The magnetization curve of the spin-1 XXZ ladder with unequal legs, and with single-ion anisotropy

Each cell n ∈ ℤ has spins aₙ and bₙ of length 1 (ħ = 1), and

H = H₀ − h Sᶻ_total, with H₀ = Σₙ [aˣₙaˣₙ₊₁ + aʸₙaʸₙ₊₁ + 0.5 aᶻₙaᶻₙ₊₁ + 0.75 (bˣₙbˣₙ₊₁ + bʸₙbʸₙ₊₁) + 0.375 bᶻₙbᶻₙ₊₁ + 2 (aˣₙbˣₙ + aʸₙbʸₙ) + aᶻₙbᶻₙ + (aᶻₙ)² + (bᶻₙ)²].

Bound M, the ground state's Sᶻ per cell, for h ≥ 0.

Bounds on energies, M and h are rounded outwards (lower ones down, upper ones up). Widths come from the printed bounds.

Let e(h) be the ground-state energy per cell. At h = 4.8, the translates of

K = aˣ₂aˣ₃ + aʸ₂aʸ₃ + 0.5 aᶻ₂aᶻ₃ + 0.75 (bˣ₁bˣ₂ + bʸ₁bʸ₂) + 0.375 bᶻ₁bᶻ₂ + 2 (aˣ₂bˣ₂ + aʸ₂bʸ₂) + aᶻ₂bᶻ₂ + 0.75 (aᶻ₂)² + 0.25 (aᶻ₃)² + (bᶻ₂)² − 3.75 aᶻ₂ − 1.05 aᶻ₃ − 0.75 bᶻ₁ − 4.05 bᶻ₂

add up to H. The lowest sectors of K begin at −6.333 for total Sᶻ = 1 (16 states), −6.743 for 2 (10), −6.738 for 3 (4) and −5.725 for 4 (1). So e(4.8) ≥ −6.743.

Below, L ≤ e comes in the same way from clusters of up to seven spins, with optimized weights. These are separate certificates, which are not printed, and L(4.8) = −6.565 improves on the bound from K. A matrix-product state with ⟨H₀⟩ ≤ ε and magnetization m (both rounded safely) gives e ≤ U = ε − hm, rounded up. Reversing all spins shows that M ≥ 0 for h > 0. A ground state at h is a trial state at h′, so (h′ − h)M ≤ U(h) − L(h′), and the best h′ on each side gives the last column. A cluster certificate proves M = 2 for h > 6.660.

h | ε | m | U | L | proved M
0 | −3.4423 | 0 | −3.4423 | −3.543 | within ±0.24
0.6 | −3.3957 | 0.1531 | −3.4875 | −3.588 | 0 to 0.40
1.2 | −3.2522 | 0.3123 | −3.6269 | −3.727 | 0.06 to 0.56
1.8 | −3.0109 | 0.4732 | −3.8626 | −3.96 | 0.22 to 0.72
2.4 | −2.6703 | 0.6353 | −4.195 | −4.29 | 0.39 to 0.87
3 | −2.2275 | 0.7993 | −4.6254 | −4.718 | 0.55 to 1.03
3.6 | −1.6866 | 0.9633 | −5.1544 | −5.238 | 0.72 to 1.18
4.2 | −1.0886 | 1.116 | −5.7758 | −5.862 | 0.89 to 1.32
4.8 | −0.3029 | 1.2906 | −6.4977 | −6.565 | 1.05 to 1.50
5.4 | 0.6183 | 1.4711 | −7.3256 | −7.397 | 1.26 to 1.65
6 | 1.6991 | 1.6606 | −8.2645 | −8.31 | 1.44 to 1.80
6.6 | 3.2962 | 1.9128 | −9.3282 | −9.342 | 1.69 to 1.995
7.2 | 3.875 | 2 | −10.525 | −10.525 | 2

The trial magnetization rises at every step of this grid until it saturates.

At h = 3.6, the rows 3 and 4.8 give (−4.718 + 5.1544)/0.6 ≤ M ≤ (−5.1544 + 6.565)/1.2. That interval depends on the cluster (a run of sites in the order a₁, b₁, a₂, …) as follows.

best of up to three clusters of each length, by the sum of both L | L(3) | L(4.8) | M(3.6) | width, as a part of saturation | time
a₁…b₂ | −4.893 | −6.693 | 0.43 to 1.29 | 43% | 0.06 s
a₁…a₃ | −4.835 | −6.66 | 0.53 to 1.26 | 37% | 0.2 s
a₁…b₃ | −4.74 | −6.607 | 0.69 to 1.22 | 27% | 0.4 s
first table (up to 7 spins) | −4.718 | −6.565 | 0.72 to 1.18 | 23% | 2 s

The rounded table can't prove an exactly flat plateau, but it limits how wide one can be. A state of magnetization M has ⟨H₀⟩ ≥ L + hM for every row of the first table. To be a ground state it must lie at or below every trial energy, which is possible only between the fields listed here for chosen values of M.

M | ⟨H₀⟩ ≥ | lowest h | highest h
0 | −3.543 | 0 | (−3.2522 + 3.543)/0.3123 ≤ 0.94
1 | −1.638 | (−1.638 + 2.2275)/(1 − 0.7993) ≥ 2.93 | (−0.3029 + 1.638)/(1.2906 − 1) ≤ 4.60